Three proposed lower bounds for one electron and charges 1 and 1/4 at R = 2.5

In atomic units and in the continuum, h = −∇²/2 − 1/r₁ − 1/(4r₂), with the centres fixed 2.5 apart. E is its lowest level.
Test these claims.
(a) Each centre binds the electron by at most its own 1s energy, so E ≥ −1/2 − 1/32.
(b) exp(−r₁ − r₂/4) has the local energy −17/32 − (1/4)·cos θ, with θ the angle at the electron. Where r₁ = r₂ = 2.5, θ = 60°, and the electron is mostly closer, so E ≥ −17/32 − 1/8.
(c) Give the centres 2/3 and 1/3 of the kinetic energy: E ≥ −(1/2)/(2/3) − (1/32)/(1/3).

Final and intermediate bounds are rounded outwards (lower ones down, upper ones up) unless marked otherwise, with their coefficients and those of P rounded in the safe direction. Gaps come from the printed bounds.

1. A bound that holds. Put ξ = (r₁ + r₂)/2.5, η = (r₂ − r₁)/2.5, x = (1 − η)/2 and ψ = (ξ + c)^σ·e^(βη − pξ)P(x), with σ = 3.125/(2p) − 1. Then hψ/ψ + 2p²/2.5² = (GP/P − f)/(2r₁r₂), where y = 1/(ξ + c),
f = σ[2pc + σ + 1 − 2(p(c² − 1) + cσ)y + (σ − 1)(c² − 1)y²] and GP = x(1 − x)(4(p² − β²)P + 4βP′ − P″) + (1 − 2x)((2β − 1.875)P − P′).
By Barta's inequality, P > 0 and GP ≥ P·max f prove that h is at least −2p²/R², with R the distance between the centres. P comes from the power series, and a polynomial is nonnegative on [0, 1] if its coefficients' running sums are.
At p = 1.39, σ = 3.125/2.78 − 1 ≈ 0.12410, and c = 0.96 gives f ≤ 0.471 − 0.002y + 0.009y² ≤ 0.473 for 0 < y ≤ 1/1.96.
With β = 1, P = 1 − 0.35x + 0.37x² + 0.16x³ has GP − 0.473P = 0.002 + 0.0202x + 0.0654x² + 3.416268x³ − 2.742964x⁴ − 0.596544x⁵, with running sums 0.002, 0.0222, 0.0876, 3.503868, 0.760904, 0.16436.
So E ≥ −2·1.39²/2.5² ≥ −0.6183.

2. A trial state. Take e^(−1.3ξ)Y with Y = 1 + 1.1η + 0.8η² + 0.3η³. The volume element is (ξ² − η²)dξ dη. So for charges Z₁ and Z₂ and a decay rate w in ξ, ⟨h⟩ = 2⟨w²(ξ² − 1) + (1 − η²)Y′²/Y² − R(Z₁ + Z₂)ξ − R(Z₁ − Z₂)η⟩/(R²⟨ξ² − η²⟩), with separate averages over ξ and η. The weight e^(−2.6ξ) on ξ > 1 gives ⟨ξ⟩ = 18/13 and ⟨ξ²⟩ = 349/169. Also
Y² = 1 + 2.2η + 2.81η² + 2.36η³ + 1.3η⁴ + 0.48η⁵ + 0.09η⁶ and (1 − η²)Y′² = 1.21 + 3.52η + 3.33η² − 0.64η³ − 3.73η⁴ − 2.88η⁵ − 0.81η⁶.
The weight Y² has mean 232/105 on |η| < 1, and gives ⟨η⟩ = 418/725, ⟨η²⟩ = 358/725 and ⟨(1 − η²)Y′²/Y²⟩ = 0.66. So
⟨h⟩ ≈ 2(1.3²·1.0651 + 0.66 − 3.125·1.3846 − 1.875·0.57655)/(2.5²(2.0651 − 0.49379)), and ⟨h⟩ ≤ −0.6003.

3. The claims.
(a) comes to −0.5313 (rounded down), and is false: the trial state lies at least 0.069 below it. Each 1s energy uses the whole kinetic energy, and h has it only once.
(b) comes to −0.6562 (rounded up). That's true, as E ≥ −0.6183, but the argument fails. Barta's bound needs the least local energy anywhere, however unlikely the place. On the axis beyond either centre θ = 0, which gives −25/32.
(c) comes to −0.8438 (rounded down), and is sound. The best share for the first is 4/5, which gives −25/32.

Result: −0.6183 ≤ E ≤ −0.6003. Relative to the trial state's total binding, 0.6003, the gaps are 3.0% (local energy) and 40.6% (claim (c)).